5 fermions (3 up, 2 down) with linear attraction and Coulomb repulsion in 3D

In the 3D continuum (ħ = 1), 5 fermions (3 up, 2 down) have H = Σ pᵢ²/2 + Σ (1/(4rᵢⱼ) + rᵢⱼ), with 10 pairs. Bound the lowest energy E at zero total momentum.

Final and intermediate bounds are rounded outwards (lower ones down, upper ones up), with their coefficients rounded in the safe direction. Gaps come from the printed numbers.

1. Hall and Post's identity. At zero total momentum Σ pᵢ² = Σ (pᵢ − pⱼ)²/5, so H is 2/5 of a sum over pairs of h = −∇² + 5/(8r) + 5r/2. Total spin at least 1/2 makes at least 3·5·3/8 + 3/8 = 6 of the 10 pairs triplets on average, and those are odd in r. Odd levels lie higher, so that least number is the worst case.

2. A Coulomb envelope. Positive powers of r are convex in 1/r, so they lie above their tangents, and −∇² − g/r ≥ −g²/(2ℓ + 2)² at angular momentum ℓ.
Touching at r = 1, h ≥ −∇² + 5 − 1.875/r ≥ 5 − 1.875²/4 ≥ 4.1210 for even pairs.
Touching at r = 1.5, h ≥ −∇² + 7.5 − 5/r ≥ 7.5 − 5²/16 = 5.9375 for odd pairs.
So E ≥ 1.6·4.1210 + 2.4·5.9375 ≥ 20.843.

3. Local energies. If φu > 0 and Q = r(h − ε)(φu)/φ ≥ 0, then h ≥ ε at that angular momentum, by Barta's inequality. The polynomial u is the series solution of Q = 0, cut off and rounded down.
Even pairs are lowest at ℓ = 0.
ε = 4.5, φ = exp(−1.5r): Q = −ru″ − (2 − 3r)u′ + (3.625 − 6.75r + 2.5r²)u.
Then u = 1 + 1.81r gives Q ≥ 0.005 + 5.241r − 9.718r² + 4.525r³ ≥ 0, as 9.718² ≤ 4·5.241·4.525.
ε = 4.84, φ = exp(−2.5r): Q = −ru″ − (2 − 5r)u′ + (5.625 − 11.09r + 2.5r²)u.
Then u = 1 + 2.812r + 3.131r² + 1.686r³ gives Q ≥ 0.001 + 0.0015r + 0.004795r² + 7.0809r³ − 10.871r⁴ + 4.215r⁵ ≥ 0, as 10.871² ≤ 4·7.0809·4.215.
ε = 4.90, φ = exp(−2.9r): Q = −ru″ − (2 − 5.8r)u′ + (6.425 − 13.31r + 2.5r²)u.
Then u = 1 + 3.212r + 4.326r² + 3.143r³ + 1.266r⁴ gives Q ≥ 0.001 + 0.0007r + 0.00843r² + 0.012915r³ + 6.4869r⁴ − 8.9930r⁵ + 3.165r⁶ ≥ 0, as 8.9930² ≤ 4·6.4869·3.165.
Odd pairs are lowest at ℓ = 1.
ε = 6.1, φ = r·exp(−1.6r): Q = −ru″ − (4 − 3.2r)u′ + (7.025 − 8.66r + 2.5r²)u.
Then u = 1 + 1.75r gives Q ≥ 0.025 + 9.233r − 12.66r² + 4.375r³ ≥ 0, as 12.66² ≤ 4·9.233·4.375.
ε = 6.43, φ = r·exp(−2.5r): Q = −ru″ − (4 − 5r)u′ + (10.625 − 12.68r + 2.5r²)u.
Then u = 1 + 2.65r + 2.87r² + 1.56r³ gives Q ≥ 0.025 + 0.02625r + 0.01175r² + 10.20r³ − 12.61r⁴ + 3.9r⁵ ≥ 0, as 12.61² ≤ 4·10.20·3.9.
ε = 6.57, φ = r·exp(−3.5r): Q = −ru″ − (4 − 7r)u′ + (14.625 − 18.82r + 2.5r²)u.
Then u = 1 + 3.656r + 6.024r² + 5.896r³ + 3.779r⁴ + 1.629r⁵ + 0.4529r⁶ gives Q ≥ 0.001 + 0.001r + 0.00308r² + 0.00132r³ + 0.017155r⁴ + 0.001745r⁵ + 4.4351r⁶ − 4.4511r⁷ + 1.1322r⁸ ≥ 0, as 4.4511² ≤ 4·4.4351·1.1322.
The first polynomials give E ≥ 1.6·4.5 + 2.4·6.1 = 21.84, and the last E ≥ 1.6·4.90 + 2.4·6.57 = 23.608.

4. A trial state. Fill the unit oscillator's orbitals, labelled by Cartesian quanta: (0,0,0) (1,0,0) (0,1,0) for spin up; (0,0,0) (1,0,0) for spin down. The pair distribution follows from the form factors ⟨a|e^(ik·r)|b⟩, quoted without e^(−x/2), where x = k²/2. Each mode contributes the Laguerre polynomial Lₙ(y) on the diagonal, and the squared modulus (m!/n!)y^(n−m)[Lₘ^(n−m)(y)]² between m < n quanta, with y half the square of that component of k. The squared form factors between different orbitals average to x/3 for (0,0,0)(1,0,0), (0,0,0)(0,1,0); x²/15 for (1,0,0)(0,1,0).
Averaged over directions, the square of the diagonal form factors' sum is 25 − 10x + 19x²/15.
Exchange removes the sum of all squared moduli, 3 + 8x²/15 (spin up) and 2 + x²/5 (spin down).
Halving the rest, Σ⟨e^(ik·rᵢⱼ)⟩ = (10 − 5x + 4x²/15)e^(−x). By Fourier transformation, xʲe^(−x) adds to ⟨rˢ⟩ the Gaussian's value times (−s/2)(1 − s/2)…(j − 1 − s/2).
In Σ⟨1/rᵢⱼ⟩ the powers of x count as 1, 1/2, 3/4 times √(2/π), which gives (10 − 5/2 + 0.2)·√(2/π) ≤ 6.1438.
In Σ⟨rᵢⱼ⟩ the powers of x count as 1, −1/2, −1/4 times 2√(2/π), which gives (10 + 5/2 − 1/15)·2√(2/π) ≤ 19.841.
No particle can lose a quantum, so the centre of mass is in its ground state, and the relative motion has the oscillator energy 3 + 6 = 9, half of it kinetic.

5. The upper bound. Stretching that state by t gives ⟨H⟩ ≤ 9/(2t²) + 1.5360/t + 19.841t. At t = 0.8, E ≤ 24.825.

Result: 23.608 ≤ E ≤ 24.825. Relative to the trial state's kinetic energy, (9/2)/0.8² ≈ 7.03, the gaps are 56.6% (Coulomb envelope), 42.5% (first polynomial) and 17.3% (last polynomial). The pair's numerical solution, which guided each ε, would give 23.851 (uncertified).